An electron in a layer with a Coulomb-like wall potential, an electric field and a magnetic field: hypervirial bounds

In effective atomic units, H = −½ d²/dz² − 0.5/z − 0.1z + 0.005z² acts in the 1D continuum region 0 < z < 6, with ψ = 0 on both walls. The electric force is 0.1, towards the right wall. A magnetic field B = 0.1 lies in the plane of the walls, and the momentum along them centres its parabola at z = 0. Use moments of the density to locate E, the lowest level, and its force on the wall at z = R = 6, meaning −∂E/∂R at fixed potential.

Bounds, including intermediate ones, are rounded outwards (lower ones down, upper ones up), and the e at which the search starts is rounded down. Gaps come from the printed numbers.

With z = 6x and e = 72E, u = ψ obeys −u″ + Qu = eu, where Q = −6/x − (216/5)x + (324/25)x². Let ∫u² dx = 1 and w = u′(1)². For g(0) = 0, the commutator with g∂ + ∂g gives ⟨Dg⟩ = g(1)w, where Dg = ½g‴ + 2(e − Q)g′ − Q′g. So
  g = x: w = 2e + 6⟨1/x⟩ + (648/5)⟨x⟩ − (1296/25)⟨x²⟩
  g = x²: w = 4e⟨x⟩ + 18 + 216⟨x²⟩ − (1944/25)⟨x³⟩
  g = x³: w = 6e⟨x²⟩ + 3 + 30⟨x⟩ + (1512/5)⟨x³⟩ − (2592/25)⟨x⁴⟩
  g = x⁴: w = 8e⟨x³⟩ + 12⟨x⟩ + 42⟨x²⟩ + (1944/5)⟨x⁴⟩ − (648/5)⟨x⁵⟩
  g = x⁵: w = 10e⟨x⁴⟩ + 30⟨x²⟩ + 54⟨x³⟩ + (2376/5)⟨x⁵⟩ − (3888/25)⟨x⁶⟩
  g = x⁶: w = 12e⟨x⁵⟩ + 60⟨x³⟩ + 66⟨x⁴⟩ + (2808/5)⟨x⁶⟩ − (4536/25)⟨x⁷⟩
  g = x⁷: w = 14e⟨x⁶⟩ + 105⟨x⁴⟩ + 78⟨x⁵⟩ + 648⟨x⁷⟩ − (5184/25)⟨x⁸⟩
If Dg > 0 inside and g(1) ≤ 0, the two sides have opposite signs, so no level has that e. Dg is linear in e, so checking two energies excludes all between. The windows below are placed knowing the levels, from local-energy bounds.

The terms −0.1z + 0.005z² are at least −0.42. Removing the wall at z = 6 lowers every level, to the Coulomb level n = 1, so E ≥ −0.5²/(2·1²) − 0.42 = −0.5450. The search therefore starts at e = −40.

g = x − 6x² + 15x³ − 22x⁴ + 16x⁵ − 4x⁶ has g(1) = 0 and
  x·Dg = e(2x − 24x² + 90x³ − 176x⁴ + 160x⁵ − 48x⁶) + 6 − 63x + (1578/5)x² − (44796/25)x³ + (140664/25)x⁴ − (51864/5)x⁵ + (52272/5)x⁶ − (118368/25)x⁷ + (18144/25)x⁸.
At e = −40 that is 6 − 143x + (6378/5)x² − (134796/25)x³ + (316664/25)x⁴ − (83864/5)x⁵ + (61872/5)x⁶ − (118368/25)x⁷ + (18144/25)x⁸, which stays above 0.12 on 0 < x < 1, coming closest near x = 0.11.
At e = −30 that is 6 − 123x + (5178/5)x² − (112296/25)x³ + (272664/25)x⁴ − (75864/5)x⁵ + (59472/5)x⁶ − (118368/25)x⁷ + (18144/25)x⁸, which stays above 0.17 on 0 < x < 1, coming closest near x = 0.33.
This excludes −40 ≤ e ≤ −30.

g = x − 7x² + 18x³ − 30x⁴ + 32x⁵ − 18x⁶ + 4x⁷ has g(1) = 0 and
  x·Dg = e(2x − 28x² + 108x³ − 240x⁴ + 320x⁵ − 216x⁶ + 56x⁷) + 6 − 72x + (1548/5)x² − (46596/25)x³ + (165888/25)x⁴ − (357456/25)x⁵ + (97032/5)x⁶ − (377136/25)x⁷ + (146448/25)x⁸ − (20736/25)x⁹.
At e = −30 that is 6 − 132x + (5748/5)x² − (127596/25)x³ + (345888/25)x⁴ − (597456/25)x⁵ + (129432/5)x⁶ − (419136/25)x⁷ + (146448/25)x⁸ − (20736/25)x⁹, which stays above 0.23 on 0 < x < 1, coming closest near x = 0.13.
At e = −26 that is 6 − 124x + (5188/5)x² − (116796/25)x³ + (321888/25)x⁴ − (565456/25)x⁵ + (125112/5)x⁶ − (413536/25)x⁷ + (146448/25)x⁸ − (20736/25)x⁹, which stays above 0.03 on 0 < x < 1, coming closest near x = 0.16.
This excludes −30 ≤ e ≤ −26.

g = x − 17x² + 56x³ − 65x⁴ + 25x⁵ has g(1) = 0 and
  x·Dg = e(2x − 68x² + 336x³ − 520x⁴ + 250x⁵) + 6 − 138x + (5148/5)x² − (142596/25)x³ + (490158/25)x⁴ − (776952/25)x⁵ + 20304x⁶ − 3888x⁷.
At e = −16 that is 6 − 170x + (10588/5)x² − (276996/25)x³ + (698158/25)x⁴ − (876952/25)x⁵ + 20304x⁶ − 3888x⁷, which stays above 0.21 on 0 < x < 1, coming closest near x = 0.40.
At e = −13 that is 6 − 164x + (9568/5)x² − (251796/25)x³ + (659158/25)x⁴ − (858202/25)x⁵ + 20304x⁶ − 3888x⁷, which stays above 0.59 on 0 < x < 1, coming closest near x = 0.78.
This excludes −16 ≤ e ≤ −13.

Local-energy bounds show that the lowest level is the only one between e = −26 and −16, with the next Δ ≈ 25.6 higher. For each degree of g, linear programs extend chains of excluded windows inwards from those two values until the steps become small, each aimed part of the way to the known level and checked exactly. On what is left, any g with g(1) = 1 puts w between the extremes of Dg.
degree | new windows | e ≥ | e ≤ | gap/Δ | w ≥ | w ≤ | seconds
4 | 0 | −26 | −16 | 0.39 | 9 | 42 | 0.07
6 | 3 | −25.9 | −18.3 | 0.30 | 9 | 32 | 0.1
8 | 14 | −23.8 | −21.4 | 0.094 | 16.1 | 24.0 | 0.4
10 | 12 | −23.6 | −22.0 | 0.063 | 16.8 | 21.4 | 0.5
12 | 18 | −23.40 | −22.71 | 0.027 | 17.2 | 19.3 | 0.7
14 | 9 | −23.39 | −22.88 | 0.020 | 17.2 | 18.8 | 0.6
16 | 11 | −23.30 | −22.98 | 0.013 | 17.53 | 18.47 | 0.8
The best of these give −0.3237 ≤ E ≤ −0.3191, and the force w/(2R³) = w/432 lies between 0.0405 and 0.0428.

The eigenfunction has e ≈ −23.18, ⟨1/x⟩ ≈ 2.810, ⟨x⟩ ≈ 0.4681 and ⟨x²⟩ ≈ 0.2563 (uncertified), so the first relation reads w ≈ −46.36 + 16.86 + 60.67 − 13.29 ≈ 17.9.